Spin conditions in density-matrix bounds: bromoacetylene (HCCBr) with C2–Br at 2.6 Å, (6e, 6o)

The model geometry is linear, with these bond lengths in Å: C1–C2 1.21; C2–Br 1.78; C1–H 1.07. From there C2–Br is set to 2.6 Å, the pieces moving rigidly. H is the Coulomb Hamiltonian of 6 electrons in the 6 natural orbitals of a CASSCF/cc-pVDZ solution, averaged equally over ³A₁ and ¹A₁, with 21 inner orbitals (12 a₁, 1 a₂, 4 b₁, 4 b₂) kept full. This finite model is defined by its integrals in double precision, and its lower bounds say nothing about the continuum.

Orbitals (C2v labels; main atomic weights):
1 (b₁), 2 (b₂): π(C1–C2); C2 2p 50%, C1 2p 50%
3 (a₁): σ(C2–Br); Br 4p 51%, C2 2p 30%
4 (a₁): σ*(C2–Br); Br 4p 49%, C2 2p 27%
5 (b₁), 6 (b₂): π*(C1–C2); C1 2p 50%, C2 2p 50%

The determinant Φ with occupations |221100⟩ and unpaired spins up lies at −2648.4673 hartree. E is H's lowest triplet eigenvalue, in millihartree (mEh) from there, and −E will be called the correlation energy. How much does each way of imposing the spin tighten the lower bound, and can the bounds order the triplet and the singlet of this H?

Energy bounds are rounded outwards (lower ones down, upper ones up). The gaps and percentages that follow come from the printed numbers.

⟨H⟩ is linear in the one- and two-electron density matrices (the moments), so its minimum under conditions that every state obeys is a lower bound, here certified in interval arithmetic. The minimizing moments are called the optimum. With annihilators a, occupations n = a†a and their total N, ⟨B†B⟩ ≥ 0 for any linear combination B of monomials aa (D), a†a† (Q) or a†a (G). For aaa (T1) or a†aa (T2), the three-electron terms cancel in ⟨B†B + BB†⟩ ≥ 0. T2′ is ⟨B†B + CC†⟩ ≥ 0, where C is of type a†aa and B adds single annihilators to it.

Full CI (45 ³A₁ functions) gives a state Ψ with the leading weights |221100⟩ 0.896, |111111⟩ 0.022, |021120⟩ 0.019, |201102⟩ 0.019, |121110⟩ 0.010, |211101⟩ 0.010 and occupations 1.913, 1.913, 1.011, 0.989, 0.087, 0.087. Ψ proves E ≤ −84.706 and is numerically exact, so a lower bound's gap to that is its own slack. The lowest singlet (¹A₁, led by |222000⟩ 0.806, |220200⟩ 0.111) is at most −159.837, the lowest quintet (⁵A₁, led by |121110⟩ 0.471, |211101⟩ 0.471) is at most 133.9 and the lowest septet (⁷A₁, led by |111111⟩ 1.00) is at most 357.1.

With only ⟨X(N − 6)⟩ = 0, for X = 1 or a†a, every spin is admitted, so the singlet caps the bound at −159.837. ⟨X(S_z − 1)⟩ = 0 admits every S ≥ 1. ⟨S²⟩ = 2 on spin-averaged moments admits mixtures, such as 5/6 singlet and 1/6 septet (5/6×0 + 1/6×12 = 2). Those trial states give 5/6×(−159.837) + 1/6×357.1 ≈ −73.7, which is above E, so this mixture does no harm. One can also fix ⟨S²⟩ together with any S_z of the triplet. In the top component, S_z = 1, which is Ψ's and has 4 ↑ and 2 ↓ electrons, ⟨S₋S₊⟩ = 2 − 1×2 = 0, so ⟨XS₊⟩ = 0 as well.

Lower bounds on E, with gaps over the correlation energy:
imposed | moments | DQG | DQG+T1 | DQG+T1+T2′ | seconds | ⟨S²⟩ at DQG
no spin | 120 | −174.0 (105%) | −164.0 (94%) | −160.9 (90%) | 0.06/0.1/0.3 | 0.04
S², averaged | 120 | −124.9 (47%) | −90.65 (7.0%) | −89.57 (5.7%) | 0.05/0.1/0.3 | 2.00
S_z = 1 alone | 276 | −91.34 (7.8%) | −86.86 (2.5%) | −85.418 (0.84%) | 0.2/0.3/1.3 | 2.01
S², S_z = 0 | 276 | −124.9 (47%) | −89.76 (6.0%) | −88.74 (4.8%) | 0.1/0.2/1.1 | 2.00
S², S_z = 1, S₊ | 276 | −91.17 (7.6%) | −86.84 (2.5%) | −85.401 (0.82%) | 0.2/0.3/1.2 | 2.00

The top component closes 84% of the averaged DQG gap. In a true triplet, the projection theorem gives that component's n↑, n↓ = n/2 ± 1/2 ⟨s·S⟩ for an orbital with occupation n and spin s. At the DQG optima (uncertified):
orbital | n↑, n↓ in Ψ | top component | averaged n | averaged ⟨s·S⟩ | implied n↑, n↓
1 | 0.964, 0.949 | 0.957, 0.903 | 1.633 | 0.396 | 1.015, 0.619
2 | 0.964, 0.949 | 0.957, 0.903 | 1.633 | 0.396 | 1.015, 0.619
3 | 0.991, 0.020 | 0.988, 0.093 | 1.672 | 0.312 | 0.992, 0.680
4 | 0.979, 0.010 | 0.969, 0.024 | 0.753 | 0.682 | 0.718, 0.036
5 | 0.051, 0.036 | 0.064, 0.039 | 0.155 | 0.107 | 0.131, 0.024
6 | 0.051, 0.036 | 0.064, 0.039 | 0.155 | 0.107 | 0.131, 0.024
No triplet has n₁↑ = 1.015 or n₂↑ = 1.015.

With S_z = 1 alone, the DQG optimum breaks ⟨XS₊⟩ = 0 for X = a†₂↓a₂↑.
term of XS₊ | Ψ | that optimum
a†₁↑a†₂↓a₂↑a₁↓ | −0.006 | −0.005
n₂↓ − n₂↑n₂↓ | 0.014 | 0.018
a†₂↓a†₃↑a₃↓a₂↑ | −0.003 | −0.001
a†₂↓a†₄↑a₄↓a₂↑ | −0.003 | −0.004
a†₂↓a†₅↑a₅↓a₂↑ | 0.004 | 0.005
a†₂↓a†₆↑a₆↓a₂↑ | −0.006 | −0.006
sum | 0.000 | 0.007

Even in the top component, the DQG optimum violates T1, for example on orbitals 1 [π(C1–C2)] and 5 [π*(C1–C2)]. For B = a₅↑a₁↓a₁↑ (braces are anticommutators), {B†, B} = n₁↑n₁↓n₅↑ + (1−n₁↑)(1−n₁↓)(1−n₅↑) = 1 − n₁↑ − n₁↓ − n₅↑ + n₁↑n₁↓ + n₁↑n₅↑ + n₁↓n₅↑ has the mean 0.001 in Ψ, but −0.005 in that optimum. Alone, this inequality gives E ≥ −91.13, closing 0.6% of the gap.

There too, the DQG optimum violates T2, for example on orbitals 2 [π(C1–C2)] and 5, 6 [π*(C1–C2)]. Take B₁ = a†₅↓a₆↓a₂↓ and B₂ = a†₅↑a₆↓a₂↑.
rounded mean of | Ψ | DQG
{B₁†, B₁} = n₂↓(1−n₅↓)n₆↓ + (1−n₂↓)n₅↓(1−n₆↓) = n₅↓ − n₂↓n₅↓ + n₂↓n₆↓ − n₅↓n₆↓ | 0.0037 | 0.0035
{B₂†, B₂} = n₂↑(1−n₅↑)n₆↓ + (1−n₂↑)n₅↑(1−n₆↓) | 0.0083 | −0.0003
{B₁†, B₂} = −[n₆↓ + (1−n₆↓)]a†₂↓a†₅↑a₅↓a₂↑ = −a†₂↓a†₅↑a₅↓a₂↑ | −0.0036 | −0.0050
The last column's −0.0003 for B₂ is already impossible, and the cross term makes it worse. For B = B₁ + B₂, ⟨B†B + BB†⟩ = 0.0035 − 0.0003 − 2×0.0050 = −0.0068, against 0.0048 in Ψ. Alone, this 2×2 block gives E ≥ −91.13, closing 0.6% of the gap.

With averaged moments, the DQG optimum violates T1, for example on orbitals 1 [π(C1–C2)] and 5 [π*(C1–C2)]. For B = a₅↑a₁↓a₁↑, {B†, B} = n₁↑n₁↓n₅↑ + (1−n₁↑)(1−n₁↓)(1−n₅↑) = 1 − n₁↑ − n₁↓ − n₅↑ + n₁↑n₁↓ + n₁↑n₅↑ + n₁↓n₅↑ has the mean 0.001 in the averaged Ψ, but −0.043 in that optimum.

The singlet is bounded with averaged moments and ⟨S²⟩ = 0. With the top component's bounds and the two trial energies, that encloses its height above the triplet.
conditions | singlet ≥ | at least | at most
DQG | −172.44 | −172.44 − (−84.706) = −87.734 | −159.837 − (−91.17) = −68.667
DQG+T1 | −163.60 | −163.60 − (−84.706) = −78.894 | −159.837 − (−86.84) = −72.997
DQG+T1+T2′ | −160.824 | −160.824 − (−84.706) = −76.118 | −159.837 − (−85.401) = −74.436
DQG proves that the singlet is the lower of the two in these orbitals, and the last rung pins the splitting to a width of 1.682, or 2.2% of the trial energies' difference.